How much do the electrons of the arsenic atom repel?

The arsenic atom has 33 electrons and a fixed nucleus, with H = Σᵢ(−½∇ᵢ² − 33/rᵢ) + W (continuum, nonrelativistic, atomic units), where W sums 1/rᵢⱼ over 528 pairs. Bound ⟨W⟩ and ⟨Σ1/rᵢ⟩ in an exact ground state, of energy E.

Bounds are rounded outwards (lower ones down, upper ones up). The gap and percentages come from the printed numbers.

The Hartree–Fock determinant [Ar] 3d¹⁰ 4s² 4p³ ⁴S° gives E ≤ −2234.2. So for any number t, a lower bound L on H + tW gives, in the ground state, t⟨W⟩ ≥ L − E ≥ L + 2234.2. Smearing the 33 electrons to Gaussians of width s lowers their repulsion, and their difference from a screening charge (charges q shaped like exp(−r²/a²)) has a positive Coulomb energy. Dropping that square gives Onsager's inequality W ≥ Σᵢu(rᵢ) − D, with u(r) = maxₛ[Σq erf(r/√(a² + s²))/r − 1/(√(2π)s)] and D = ΣΣqq′/√(π(a² + a′²)). That leaves independent electrons, whose lowest levels we add up. At t = 0, (q, a) = (1.9, 0.048), (6.8, 0.15), (16.8, 0.49), (7.2, 1.5) gives D ≤ 947.27 (the unrounded sum of self-energies near 30.0, 123, 230, 13.8 and cross terms near 92.6, 73.2, 10.3, 252, 36.6, 86.5). At a few radii, with one term for each Gaussian and the smeared electron's self-energy last, adding the terms as rounded:

r | best s | u(r) | screened charge 33 − ru
0.03 | 0.034 | 34 + 49 + 39 + 5 − 12 = 115 | 29.6
0.1 | 0.056 | 18.0 + 42.4 + 37.9 + 5.4 − 7.1 = 96.6 | 23.3
0.3 | 0.12 | 6.3 + 22.1 + 33.6 + 5.3 − 3.3 = 64.0 | 13.8
1 | 0.37 | 1.90 + 6.80 + 16.44 + 4.61 − 1.08 = 28.67 | 4.3
3 | 1.3 | 0.63 + 2.26 + 5.59 + 2.32 − 0.31 = 10.49 | 1.5

Lower bounds on the filled levels of −½∇² − 33/r + u are 1s² −433.87, 2s² −55.94, 2p⁶ −50.76, 3s² −7.76, 3p⁶ −5.89, 3d¹⁰ −2.45, 4s² −0.84, 4p³ −0.46, so E ≥ −1362.60 − 947.27 ≥ −2309.9. That gap, 75.7 or 3.4% of the upper bound's size, gets divided by t, so t can't be small, while a large t distorts the atom.

The ground state's kinetic energy is |E| (virial theorem), so rescaling it gives the sharper 2|E| − t⟨W⟩ ≤ 2√(|E||L|). As |E| − √(|E||L|) grows with |E| here, 2234.2 may stand for |E|. The table shows both versions.

t | L | ⟨W⟩, plain | ⟨W⟩, rescaled
−1 | −3437.2 | ≤ 1203 | ≤ 1074
−0.95 | −3368.9 | ≤ 1195 | ≤ 1073
−0.7 | −3044.7 | ≤ 1158 | ≤ 1069
−0.5 | −2807.9 | ≤ 1148 | ≤ 1082
−0.3 | −2591.8 | ≤ 1192 | ≤ 1148
−0.2 | −2491.9 | ≤ 1289 | ≤ 1254
−0.1 | −2397.8 | ≤ 1636 | ≤ 1608
0.1 | −2229.8 | ≥ 44 | ≥ 44
0.2 | −2158.7 | ≥ 377 | ≥ 380
0.3 | −2096.3 | ≥ 459 | ≥ 466
0.5 | −1993.1 | ≥ 482 | ≥ 495
0.7 | −1912.5 | ≥ 459 | ≥ 477
1 | −1814.0 | ≥ 420 | ≥ 442

At t = −0.7, with u and D multiplied by 0.3, (q, a) = (1.8, 0.045), (6, 0.13), (17.1, 0.32), (8.1, 0.71) gives 0.3D ≤ 411.50 (the unrounded sum of self-energies near 8.62, 33.1, 109, 11.1 and cross terms near 26.6, 32.2, 6.94, 101, 22.8, 60.2) and, per electron, the lower bounds 1s² −503.03, 2s² −105.61, 2p⁶ −103.56, 3s² −40.37, 3p⁶ −39.36, 3d¹⁰ −37.48, 4s² −20.86, 4p³ −20.38, so H + tW ≥ −2633.20 − 411.50 ≥ −3044.7. Hence ⟨W⟩ ≤ 2(2234.2 − √(2234.2 × 3044.7))/(−0.7) ≤ 1069.

At t = 0.5, with u and D multiplied by 1.5, (q, a) = (2.2, 0.052), (7, 0.17), (10.8, 0.6), (3.7, 2.6) gives 1.5D ≤ 813.72 (the unrounded sum of self-energies near 55.7, 172, 116, 3.15 and cross terms near 147, 66.8, 5.30, 205, 16.8, 25.3) and, per electron, the lower bounds 1s² −412.21, 2s² −45.94, 2p⁶ −39.29, 3s² −4.80, 3p⁶ −2.92, 15 at the edge of the continuum −0.01, so H + tW ≥ −1179.31 − 813.72 ≥ −1993.1. Hence ⟨W⟩ ≥ 2(2234.2 − √(2234.2 × 1993.1))/0.5 ≥ 495.

So 495 ≤ ⟨W⟩ ≤ 1069, around the determinant's 881. The width is 65% of that value and 7.6 times the energy gap, and rescaling removed 14% of the plain interval. The virial theorem also gives 33⟨Σ1/rᵢ⟩ = ⟨W⟩ + 2|E|, so ⟨Σ1/rᵢ⟩ is between (495 + 4468.4)/33 ≥ 150 and (1069 + 4619.8)/33 ≤ 173. The determinant has 2 × 32.5 + 2 × 7.2 + 6 × 7.1 + 2 × 2.3 + 6 × 2.2 + 10 × 1.9 + 2 × 0.6 + 3 × 0.5 ≈ 162, subshell by subshell. The ratio of repulsion to nuclear attraction, ⟨W⟩/(⟨W⟩ + 2|E|), lies between 0.096 and 0.194, where Thomas–Fermi theory has 1/7.